Ground-state bootstrap of an anharmonic well in a magnetic field

A spinless particle of unit mass and charge moves in ℝ², with ħ = 1, in a uniform field B = 4 across the plane. H = ½(p − A)² + V, with A = ½B(−y, x) and
  V = −0.25(x² + y²) + 0.5(x² + y²)² − 3x²y² + 0.5(x² + y²)³.
Bound the ground energy E₀ on both sides.

Bounds, including those on V and trial energies, are rounded outwards (lower ones down, upper ones up). Widths, growth factors and percentages come from the printed numbers, and keep two significant digits.

Expanded,
  H = 0.5p_x² + 0.5p_y² − 2xp_y + 2yp_x + 0.5x⁶ + 1.5x⁴y² + 1.5x²y⁴ + 0.5y⁶ + 0.5x⁴ − 2x²y² + 0.5y⁴ + 1.75x² + 1.75y².
Means are averaged over the symmetries (x, y) → (−x, −y); y → −y with complex conjugation; (x, y) → (y, −x). The equations of motion are
  i[H, x] = p_x + 2y
  i[H, y] = p_y − 2x
  i[H, p_x] = 2p_y − 3x⁵ − 6x³y² − 3xy⁴ − 2x³ + 4xy² − 3.5x
  i[H, p_y] = −2p_x − 3x⁴y − 6x²y³ − 3y⁵ + 4x²y − 2y³ − 3.5y
and stationarity gives
  O = xp_x: ⟨p_x²⟩ + 2⟨xp_y⟩ + 2⟨yp_x⟩ − 3⟨x⁶⟩ − 6⟨x⁴y²⟩ − 3⟨x²y⁴⟩ − 2⟨x⁴⟩ + 4⟨x²y²⟩ − 3.5⟨x²⟩ = 0
  O = yp_y: ⟨p_y²⟩ − 2⟨xp_y⟩ − 2⟨yp_x⟩ − 3⟨x⁴y²⟩ − 6⟨x²y⁴⟩ − 3⟨y⁶⟩ + 4⟨x²y²⟩ − 2⟨y⁴⟩ − 3.5⟨y²⟩ = 0
No operator lowers the ground energy, so ⟨O†[H, O]⟩ ≥ 0:
  O = x − iy: −⟨xp_y⟩ + ⟨yp_x⟩ + 2⟨x²⟩ + 2⟨y²⟩ + 1 ≥ 0
  O = p_x + ip_y: −2⟨p_x²⟩ − 2⟨p_y²⟩ + 3⟨x⁵p_y⟩ − 3⟨x⁴yp_x⟩ + 6⟨x³y²p_y⟩ − 6⟨x²y³p_x⟩ + 3⟨xy⁴p_y⟩ − 3⟨y⁵p_x⟩ + 2⟨x³p_y⟩ + 4⟨x²yp_x⟩ − 4⟨xy²p_y⟩ − 2⟨y³p_x⟩ + 3.5⟨xp_y⟩ − 3.5⟨yp_x⟩ + 9⟨x⁴⟩ + 18⟨x²y²⟩ + 9⟨y⁴⟩ + ⟨x²⟩ + ⟨y²⟩ + 3.5 ≥ 0
  O = p_x − ip_y: 2⟨p_x²⟩ + 2⟨p_y²⟩ − 3⟨x⁵p_y⟩ + 3⟨x⁴yp_x⟩ − 6⟨x³y²p_y⟩ + 6⟨x²y³p_x⟩ − 3⟨xy⁴p_y⟩ + 3⟨y⁵p_x⟩ − 2⟨x³p_y⟩ − 4⟨x²yp_x⟩ + 4⟨xy²p_y⟩ + 2⟨y³p_x⟩ − 3.5⟨xp_y⟩ + 3.5⟨yp_x⟩ + 9⟨x⁴⟩ + 18⟨x²y²⟩ + 9⟨y⁴⟩ + ⟨x²⟩ + ⟨y²⟩ + 3.5 ≥ 0
  O = p_x − ix: −⟨p_x²⟩ + 2⟨xp_y⟩ − 2⟨yp_x⟩ − 3⟨x⁶⟩ − 6⟨x⁴y²⟩ − 3⟨x²y⁴⟩ + 5.5⟨x⁴⟩ + 13⟨x²y²⟩ + 1.5⟨y⁴⟩ − 0.5⟨x²⟩ − 2⟨y²⟩ + 2.25 ≥ 0
  O = p_y − iy: −⟨p_y²⟩ + 2⟨xp_y⟩ − 2⟨yp_x⟩ − 3⟨x⁴y²⟩ − 6⟨x²y⁴⟩ − 3⟨y⁶⟩ + 1.5⟨x⁴⟩ + 13⟨x²y²⟩ + 5.5⟨y⁴⟩ − 2⟨x²⟩ − 0.5⟨y²⟩ + 2.25 ≥ 0
Products of x and p are Weyl-ordered.

The lowest Landau level and V ≥ −0.133, which a sum of squares proves, give E₀ ≥ 1.867. With mixed moments, H equals 2.094 + v†Gv, where the positive pivots of G's Gaussian elimination show that it is a sum of squares:
  v = (p_y, ip_x, iy³, xy², ix²y, x³, iy, x), G = [0.5, −0.4097, −0.2637, 0, 0.0432, 0, −1.047, −1; −0.4097, 0.5, 0, −0.0432, 0, 0.2637, 1, 1.047; −0.2637, 0, 0.5, 0.0568, 0.202, −0.3466, 0.25, 0.2284; 0, −0.0432, 0.0568, 1.096, −0.0093, 0.202, −0.0374, −0.5; 0.0432, 0, 0.202, −0.0093, 1.096, 0.0568, −0.5, −0.0374; 0, 0.2637, −0.3466, 0.202, 0.0568, 0.5, 0.2284, 0.25; −1.047, 1, 0.25, −0.0374, −0.5, 0.2284, 2.4979, 2.29; −1, 1.047, 0.2284, −0.5, −0.0374, 0.25, 2.29, 2.4979], pivots ≈ 0.50, 0.16, 0.077, 1.1, 0.13, 0.0089, 9.0×10⁻⁴, 7.3×10⁻⁴
So E₀ ≥ 2.094.

By themselves, squares O†O with O above weight 3 add nothing, since their leading terms can't cancel. They count in the rows that impose both ⟨O†O⟩ ≥ 0 and ⟨O†[H, O]⟩ ≥ 0. The weights are 1 for x and y and 3 for each momentum. The table has the least and greatest ⟨H⟩ that the constraints allow, for all O up to a weight, from exactly checked semidefinite duals. The width between them is relative to E₀ − min V ≈ 2.29.

constraints | free moments | lower | upper | width | seconds
squares only | 9 | 2.095 | none | — | 0.02
both, weight 3 | 11 | 2.095 | 2.58 | 0.21 | 0.05
both, weight 4 | 18 | 2.1454 | 2.233 | 0.038 | 0.1
both, weight 5 | 28 | 2.15481 | 2.1583 | 0.0015 | 0.2
both, weight 6 | 37 | 2.155239 | 2.155338 | 4.3×10⁻⁵ | 0.8
both, weight 7 | 52 | 2.15525488 | 2.15525504 | 7.0×10⁻⁸ | 2

A trial state with 46 oscillator states a mode gives E₀ ≤ 2.15525490. With constraints left out at weight 5, each bound's distance from the opposite end of the best interval, [2.15525488, 2.15525490], grows by the factor in brackets:

restriction | lower | upper
momenta appear in no product | 2.127 (×64) | 2.48 (×110)
no O above weight 3 mixes variables | 2.135 (×46) | 2.28 (×41)
⟨O†[H, O]⟩ ≥ 0 only to weight 4, stationarity kept | 2.15481 (×1.0) | 2.183 (×9.1)
⟨O†O⟩ only to weight 4 | 2.1464 (×20) | 2.214 (×19)

With ⟨H⟩ at most the trial state's energy, the constraints bound other means, beside uncertified values.

mean of | certified at weight 5 | an optimum with squares only
L = xp_y − yp_x | [0.0038, 0.0069] | 0.10
x² + y² | [0.4044, 0.4062] | 0.46
(x² + y²)² | [0.3069, 0.3094] | 0.37

The trial states (x + iy)ᵐ exp(−(x² + y²)/4v) have energies
  m = 0: 0.25/v + 3.5v + v² + 24v³ ≤ 2.182 at v = 0.19
  m = 1: 0.5/v − 2 + 7v + 3v² + 96v³ ≤ 2.690 at v = 0.17
At B = 0, weight 5 and a trial state put the ground energy in [1.2251, 1.2268], so the diamagnetic shift is in [0.92845, 0.93016]. Keeping the zero-field state adds B²⟨x² + y²⟩/8 ≈ 1.086, which is 17% above the shift's upper bound. In other fields, at weight 5:

B | E₀ | ⟨xp_y − yp_x⟩
2 | [1.4847, 1.4891] | [0.0018, 0.0070]
6 | [3.0350, 3.0380] | [0.005, 0.029]
8 | [3.9948, 4.0022] | [0.007, 0.18]